Necessary and sufficient conditions for the Gaussian shell of radius 4 to bind

In the continuum in three dimensions, H = −∇² − g v(r) (ħ = 1, mass ½), with v(r) = e^(−(r − 4)²). For angular momenta ℓ = 0, 1, 2, 3, 4, 7 and 8, bound the coupling at which the first bound state appears.

Bounds and their coefficients are rounded outwards (lower bounds down, sufficient couplings up). The table of lower bounds and the errors come from the printed numbers.

With t = ln r and λ = ℓ + ½, a sector binds exactly when some w(t), which stands for √r times the radial function, has ∫(w′² + λ²w²) dt < g∫q w² dt, where q = r²v. Hölder's inequality and the sharp Sobolev inequality on the line then require g^p I(p) ≥ C(2λ)^(2p−1), with I(p) = ∫q^p dt and C = p^p Γ(p)²/((p − 1)^(p−1) Γ(2p)) (Glaser–Martin–Grosse–Thirring). p = 1 is Bargmann's condition.

I(1) = ∫ r e^(−(r − 4)²) dr ≈ 7.08982, so g ≥ 0.28209λ
I(5/4) = ∫ r^(3/2) e^(−5(r − 4)²/4) dr ≈ 12.80213, so g ≥ 0.33537λ^(6/5)
I(3/2) = ∫ r²e^(−3(r − 4)²/2) dr ≈ 23.6376, so g ≥ 0.31005λ^(4/3)
I(2) = ∫ r³e^(−2(r − 4)²) dr ≈ 83.9720, so g ≥ 0.25201λ^(3/2)
I(3) = ∫ r⁵e^(−3(r − 4)²) dr ≈ 1158.75, so g ≥ 0.18384λ^(5/3)
I(4) = ∫ r⁷e^(−4(r − 4)²) dr ≈ 16995.9, so g ≥ 0.15028λ^(7/4)
I(6) = ∫ r¹¹e^(−6(r − 4)²) dr ≈ 3988920, so g ≥ 0.11847λ^(11/6)
p → ∞ is Hardy's bound. q peaks at r ≈ 4.24, where dq/dr = 2r(1 + 4r − r²)e^(−(r − 4)²) vanishes, and q ≤ 16.972 gives g ≥ 0.058920λ².

The resulting lower bounds on g are:
ℓ | p = 1 | 5/4 | 3/2 | 2 | 3 | 4 | 6 | ∞
0 | 0.141 | 0.1459 | 0.123 | 0.0890 | 0.0579 | 0.0446 | 0.0332 | 0.0147
1 | 0.423 | 0.5455 | 0.532 | 0.462 | 0.361 | 0.305 | 0.249 | 0.132
2 | 0.705 | 1.007 | 1.0520 | 0.996 | 0.846 | 0.746 | 0.635 | 0.368
3 | 0.987 | 1.50 | 1.647 | 1.650 | 1.48 | 1.34 | 1.17 | 0.721
4 | 1.26 | 2.03 | 2.30 | 2.4056 | 2.25 | 2.08 | 1.86 | 1.19
7 | 2.11 | 3.76 | 4.55 | 5.17 | 5.282 | 5.10 | 4.76 | 3.31
8 | 2.39 | 4.37 | 5.37 | 6.24 | 6.508 | 6.35 | 5.99 | 4.25

Martin's s-wave condition is g² ∫v dr ∫r²v dr ≥ 1. Here ∫v dr ≈ 1.77245 and ∫r²v dr ≈ 29.2455, so g ≥ 0.138.

Any trial w gives a sufficient coupling, the left side's integral over the right's. Calogero's has a kink at r = R, and the Sobolev optimizers are smooth.
ℓ = 0: √min(r/R, R/r) with R = 4.2 gives 1/6.2123, or 0.1610. √sech(ln(r/4.1)) gives (3π/8)/6.98552, or 0.169.
ℓ = 1: min(r/R, R/r)^(3/2) with R = 4.2 gives 3/4.9200, or 0.610. √sech(3 ln(r/4.1)) gives (9π/8)/6.35687, or 0.5560.
ℓ = 2: min(r/R, R/r)^(5/2) with R = 4.2 gives 5/4.0267, or 1.25. √sech(5 ln(r/4.1)) gives (15π/8)/5.57650, or 1.0564.
ℓ = 3: min(r/R, R/r)^(7/2) with R = 4.2 gives 7/3.3811, or 2.08. sech(7 ln(r/4.1)/2) gives (28/3)/5.51628, or 1.692.
ℓ = 4: min(r/R, R/r)^(9/2) with R = 4.2 gives 9/2.8978, or 3.11. sech(9 ln(r/4.2)/2) gives 12/4.96359, or 2.4177.
ℓ = 7: min(r/R, R/r)^(15/2) with R = 4.2 gives 15/1.9947, or 7.52. sech²(15 ln(r/4.2)/4) gives 24/4.48543, or 5.351.
ℓ = 8: min(r/R, R/r)^(17/2) with R = 4.2 gives 17/1.8007, or 9.45. sech²(17 ln(r/4.2)/4) gives (136/5)/4.16242, or 6.535.

A validated node count gives the true thresholds, and relative errors are measured from the middle of its interval. The table has them for the better upper bound and for the best finite p above. Its last columns share out the latter's loss, unless that is negligible, between the two inequalities, in the true state (uncertified).
ℓ | between | upper bound's error | p | its error | Hölder's share | Sobolev's
0 | 0.15486 and 0.15487 | 4.0% | 5/4 | 5.8% | 75% | 25%
1 | 0.54839 and 0.54840 | 1.4% | 5/4 | 0.53% | 71% | 29%
2 | 1.05515 and 1.05516 | 0.12% | 3/2 | 0.30% | 85% | 15%
3 | 1.6764 and 1.6765 | 0.93% | 2 | 1.6% | 68% | 32%
4 | 2.41320 and 2.41321 | 0.19% | 2 | 0.32% | 81% | 19%
7 | 5.3214 and 5.3215 | 0.56% | 3 | 0.74% | 63% | 37%
8 | 6.5246 and 6.5247 | 0.16% | 3 | 0.26% | 71% | 29%